Moment hierarchy for the spin-1 Heisenberg model on a modulated checkerboard lattice, J = (−1, 0.3, 0.2)

Spins 1 sit on an infinite checkerboard lattice with a periodic pattern of couplings. Its 2D cell has two sites (A1, A2), and A2(−1,−1) is A2 shifted by (−1,−1) cells. Each cell's six bonds form three symmetry classes:
class 1, J₁ = −1: A1–A2, A1–A2(−1,−1) (making chains)
class 2, J₂ = 0.3: A1–A1(0,1), A2–A2(1,0) (making chains)
class 3, J₃ = 0.2: A1–A2(−1,0), A1–A2(0,−1) (making chains)
H = Σ J Sᵢ·Sⱼ counts each bond once, with ħ = 1. Bound the ground-state energy per site, e.

Bounds and proved ranges are rounded outwards (lower ends down, upper ends up), and a tiny safety margin can shift even round values. Gaps and percentages come from the printed numbers.

Let c₁, c₂, c₃ be the means of ⟨S·S⟩ over each class. Then e = −c₁ + 0.3 c₂ + 0.2 c₃. Adding angular momenta shows −c₁ ≥ −1 on a bond, 2c₂ + c₃ ≥ −4 on a three-arm star (A1, A1(0,1), A1(0,−1), A2(−1,0)) and 2c₂ + 2c₃ ≥ −5 on a four-arm star (A1, A1(0,1), A1(0,−1), A2(−1,0), A2(0,−1)). Multiplying by 1, 0.1 and 0.05 and summing gives e ≥ −1.6500.

Any state bounds e from above. These repeat a unit along the given cell vectors, perhaps with commuting or disjoint gates on top, so that interval arithmetic can evaluate them on the infinite lattice.
optimized unit | repeated by | e ≤
four unentangled spins | (1,1) (1,−1) | −1.5 + 10⁻⁶
four spins with 12 commuting gates exp(−iθSᶻSᶻ), one a bond, in local axes | (1,1) (1,−1) | −1.5333
one 8-site cluster | (2,2) (1,−1) | −1.5188
two 10-site clusters joined by six 3-site and one 2-site gate | (3,−1) (1,3) | −1.5267

The matrix ⟨P†Q⟩ over any list of operators is positive semidefinite in every state. A ground state averaged over symmetries keeps its energy, so entries can be equated under translations and 4 point operations, and many vanish or coincide by spin symmetries and time reversal. Optimizing over the remaining entries, or moments, is a semidefinite program, whose dual certificate is verified in interval arithmetic. The list is centred on A1, with 1 included, and reach is the sum of an operator's sites' distances from the centre, in bonds. For example, with A1, A2, A1(0,1) as sites 0 to 2, the matrix's real part, summed over components, includes
P \ Q | S₀ | S₁ | S₂ | iS₀×S₁ | iS₀×S₂
S₀ | 2 | c₁ | c₂ | −c₁ | −c₂
S₁ | c₁ | 2 | c₃ | c₁ | 0
S₂ | c₂ | c₃ | 2 | 0 | c₂
iS₀×S₁ | −c₁ | c₁ | 0 | 4 − c₁ − ⟨(S₀·S₁)²⟩ | 2c₃ − Re⟨(S₀·S₁)(S₀·S₂)⟩
iS₀×S₂ | −c₂ | 0 | c₂ | 2c₃ − Re⟨(S₀·S₁)(S₀·S₂)⟩ | 4 − c₂ − ⟨(S₀·S₂)²⟩

rung | operators added (how many) | moments | e ≥ | relative gap to −1.5333 | uncertified c₁, c₂, c₃ | seconds
1 | Sᵢ to reach 1 (7) | 9 | −3.0001 | 96% | 2.00, −2.00, −2.00 | <0.1
2 | Sᵢ to reach 3 (47) | 65 | −3.0001 | 96% | 2.00, −2.00, −2.00 | <0.1
3 | Sᵢ·Sⱼ on bonds to reach 4 (52) | 227 | −3.0001 | 96% | 2.00, −2.00, −2.00 | <0.1
4 | Sᵢ×Sⱼ on bonds to reach 3 (30) | 392 | −1.5771 | 2.9% | 0.99, −1.19, −1.15 | 0.2
5 | rank-2 SᵢSⱼ on bonds to reach 3 (30) | 392 | −1.5771 | 2.9% | 0.99, −1.19, −1.15 | 0.2
6 | products of spins two steps apart to reach 2 (75) | 975 | −1.5596 | 1.7% | 0.99, −1.16, −1.13 | 0.7
7 | three-spin products to reach 2 (60) | 1378 | −1.5583 | 1.6% | 0.99, −1.15, −1.13 | 1
8 | Sᵢ to reach 6 (167); Sᵢ·Sⱼ on bonds to reach 6 (116); Sᵢ×Sⱼ on bonds to reach 4 (52); rank-2 SᵢSⱼ on bonds to reach 4 (52) | 4458 | −1.5533 | 1.3% | 0.99, −1.14, −1.12 | 25
Rank 2 is the symmetric traceless part of the tensor product, and pairs two steps apart get all three products. Three-spin products live on connected triples, as Sᵢ(Sⱼ·Sₖ) and Sᵢ·(Sⱼ×Sₖ). The levels of a bond require −c₁ ≥ −1, but rungs 1, 2 and 3 have −2.00, −2.00 and −2.00. Rung 4 has −0.99.

Starting from rung 7's −1.5583, each group of operators is either dropped or extended by one shell, and the extensions' gains were used to choose rung 8:
operators | e ≥ if dropped | next reach (how many) | moments | e ≥ if extended
Sᵢ | −1.5738 | 4 (79) | 1964 | −1.5554
Sᵢ·Sⱼ on bonds | −1.5600 | 5 (86) | 1668 | −1.5583
Sᵢ×Sⱼ on bonds | −1.5690 | 4 (52) | 1738 | −1.5582
rank-2 SᵢSⱼ on bonds | −1.5583 | 4 (52) | 1738 | −1.5583
products of spins two steps apart | −1.5650 | 3 (207) | 2497 | −1.5578
three-spin products | −1.5596 | 3 (140) | 2773 | −1.5576
Dropping Sᵢ costs most, 0.0155 or 62% of that rung's gap. Of the extensions that were run, that of Sᵢ gains most, 0.0029 or 12% of that rung's gap.

Rung 8 raises the −1.6500 worked out above to −1.5533, with a separate certificate that isn't printed. So −1.5533 ≤ e ≤ −1.5333, which is 0.0333 to 0.0533 below the unentangled state's −1.5. Quantum Monte Carlo on 968 sites at temperature 1/20 gives an uncertified −1.5457 ± 0.0005, 38% of the way from the lower bound to the upper. Minimizing and maximizing a mean under rung 7 and e ≤ −1.5333 bounds it too.
symmetry-averaged mean | rung 8, uncertified | best trial state | proved range
c₁ | 0.986 | 0.983 | ≥ 0.943
c₂ | −1.145 | −1.113 | −1.245 to −1.037
c₃ | −1.119 | −1.084 | −1.224 to −1.000
S·S on A1–A1(1,0) (2 steps) | −1.023 | not run | −1.151 to −0.876
S·S on A1–A1(1,1) (2 steps) | 0.966 | not run | ≥ 0.857
S·S on A1–A1(2,0) (3 steps) | 0.943 | not run | ≥ 0.692
S·S on A1–A2(1,1) (3 steps) | 0.956 | not run | not run
S·S on A1–A1(2,2) (4 steps) | 0.952 | not run | not run

At other values of J₂, rung 7 and a state with commuting gates, its repeating unit and angles chosen afresh for each row, give these bounds, beside the rung's uncertified means:
J₂ | e ≥ | e ≤ | relative gap | c₁ | c₂ | c₃ | S·S on A1–A1(1,0)
−0.3 | −1.1001 | −1.0999 | 0.018% | 1.00 | 1.00 | 1.00 | 1.00
−0.1 | −1.1184 | −1.1094 | 0.81% | 0.99 | −1.03 | −1.16 | −1.09
0.1 | −1.3324 | −1.3153 | 1.3% | 0.99 | −1.10 | −1.15 | −1.06
0.5 | −1.7929 | −1.7595 | 1.9% | 0.98 | −1.19 | −1.10 | −1.00
0.7 | −2.0340 | −1.9914 | 2.1% | 0.96 | −1.22 | −1.08 | −0.98
1.1 | −2.5306 | −2.4671 | 2.6% | 0.94 | −1.26 | −1.03 | −0.93